Building a superpotential for an algebraically screened charge, one function at a time

In the continuum in three dimensions, H = −½∇² + V(r) in atomic units, with V(r) = −1/(r(1 + 0.01r)³). Bound the lowest level E with ℓ = 0 and with ℓ = 1 by factorizing H. Errors are relative to the binding energy.

Bounds are rounded outwards (lower ones down, upper ones up). Errors come from the printed numbers, unless stated otherwise.

For ℓ = 0 and any φ(r), let A = d/dr − 1/r + φ. On reduced radial functions H = ½A†A + L, where L = V + ½(φ′ + 2φ/r − φ²), so E ≥ inf L (Barta), as A†A ≥ 0. If the solution of Au = 0 has a finite norm and energy, it gives the upper bound ⟨L⟩. Maximizing inf L is a convex problem. Of 27 candidate terms, each step adds the one that does best and can be rounded and proved in interval arithmetic, with near ties going to the shorter formula. A few of the others, picked by rank, are compared with it, using unrounded and uncertified optima. The tables give each step's bounds, L at a few radii, and the time to round and prove the lower bound. Errors are measured from the middle of the node count's interval.

1. Alone, a constant leaves an error of 6.2%. Using 1/(5 + r) instead would make it 2.9 times as large, and using e^(−0.2r) instead would make it 3.4 times as large. With φ = 1, L = 1/r − 0.5 − 1/(r(1 + 0.01r)³) ≥ −0.5, tightest at r = ∞. Here u = r exp(−r).
2. Adding 1/(5 + r) removes 93% of the error. That gain would be 99% as large with e^(−0.2r), 54% with 1/r and under 1% with r e^(−r). With φ = 0.972 + 0.17/(5 + r), L = 0.972/r − 0.472392 − 1/(r(1 + 0.01r)³) + 0.17/(r(5 + r)) − 0.16524/(5 + r) − 0.09945/(5 + r)² ≥ −0.473, tightest at r ≈ 1.0. Here u = r (5 + r)^(−0.17) exp(−0.972r).
3. Adding r e^(−0.2r) removes 97% of the error. That gain would be 98% as large with r/(25 + r²), 88% with r/√(4 + r²) and under 1% with 1/r. With φ = 0.9705 + 0.14752/(5 + r) + 0.00524r e^(−0.2r), L = 0.9705/r − 0.470935125 − 1/(r(1 + 0.01r)³) + 0.00786e^(−0.2r) − 0.00560942r e^(−0.2r) + 0.14752/(r(5 + r)) − 0.14316816/(5 + r) − 0.0000137288r²e^(−0.4r) − 0.0007730048r e^(−0.2r)/(5 + r) − 0.0846410752/(5 + r)² ≥ −0.470939, tightest at r ≈ 1.5 and ∞.
4. Adding r/√(4 + r²) removes 61% of the error. That gain would be 93% as large with r e^(−0.25r²). With φ = 0.974 + 0.13/(5 + r) + 0.0066r e^(−0.2r) − 0.00369r/√(4 + r²), φ′ = −0.13/(5 + r)² + 0.00132(5 − r)e^(−0.2r) − 0.01476/(4 + r²)^(3/2) and L ≥ −0.470898, tightest at r ≈ 0.84 and 2.4.

A validated node count gives −0.470871548 < E < −0.470871547.
step | lower | error | upper | error | L(0.2) | L(0.67) | L(1.3) | L(2.4) | L(5) | time
1 | −0.5 | 6.2% | −0.47087107 | 0.00010% | −0.470 | −0.470 | −0.471 | −0.471 | −0.473 | 8 ms
2 | −0.473 | 0.45% | −0.4708675 | 0.00086% | −0.4545 | −0.4721 | −0.4727 | −0.4700 | −0.4649 | 40 ms
3 | −0.470939 | 0.014% | −0.470871462 | 0.000018% | −0.470926 | −0.470910 | −0.470935 | −0.470850 | −0.46943 | 70 ms
4 | −0.470898 | 0.0056% | −0.470871525 | 4.8×10⁻⁶% | −0.470784 | −0.470892 | −0.470887 | −0.470898 | −0.470045 | 0.1 s

Refitting without one term multiplies the final unrounded error by 85 (a constant), 38 (1/(5 + r)), 12 (r e^(−0.2r)) and 2.6 (r/√(4 + r²)).

For ℓ = 1, L = V + ½(φ′ + 4φ/r − φ²).

1. Alone, 1/(20 + r) leaves an error of 10%. Using e^(−0.05r) instead would make it 1.2 times as large, and using a constant instead would make it 2.8 times as large. With φ = 12/(20 + r), L = −1/(r(1 + 0.01r)³) + 24/(r(20 + r)) − 78/(20 + r)² ≥ −0.1077, tightest at r ≈ 3.9. Here u = r² (20 + r)⁻¹².
2. Adding r/√(100 + r²) removes 97% of the error. That gain would be about as large with r/(400 + r²). With φ = 10.08/(20 + r) + 0.203r/√(100 + r²), L = −1/(r(1 + 0.01r)³) + 0.5075/√(100 + r²) + 20.16/(r(20 + r)) − 0.0206045r²/(100 + r²) − 2.04624r/((20 + r)√(100 + r²)) − 55.8432/(20 + r)² − 0.1015r²/(100 + r²)^(3/2) ≥ −0.09805, tightest at r ≈ 6.0. Here u = r² (20 + r)^(−10.08) exp(−0.203√(100 + r²)).
3. Adding a constant removes 92% of the error. That gain would be 58% as large with r e^(−0.01r²). With φ = 1.64/(20 + r) + 0.0232r/√(100 + r²) + 0.41894, φ′ = −1.64/(20 + r)² + 2.32/(100 + r²)^(3/2) and L ≥ −0.097768, tightest at r ≈ 2.6 and 6.8.

A validated node count gives −0.0977430474 < E < −0.0977430473.
step | lower | error | upper | error | L(1) | L(2.8) | L(4.7) | L(7.4) | L(10) | time
1 | −0.1077 | 10% | −0.0964 | 1.4% | −0.0046 | −0.1029 | −0.1065 | −0.0946 | −0.0818 | 10 ms
2 | −0.09805 | 0.31% | −0.0977339 | 0.0094% | −0.09672 | −0.09792 | −0.09795 | −0.09784 | −0.09621 | 40 ms
3 | −0.097768 | 0.026% | −0.097743026 | 0.000022% | −0.097291 | −0.097766 | −0.097752 | −0.097763 | −0.097686 | 90 ms

At step 2 the dual optimum (uncertified), the lowest-energy distribution that these terms can't rule out, puts probabilities 0.236 and 0.764 at r ≈ 2.02 and 5.87. Its ⟨r⟩ ≈ 4.96 and ⟨V⟩ ≈ −0.220 compare with the true 5.06 and −0.220.

These factorizations alone put the excitation energy between 0.373103 and 0.373155.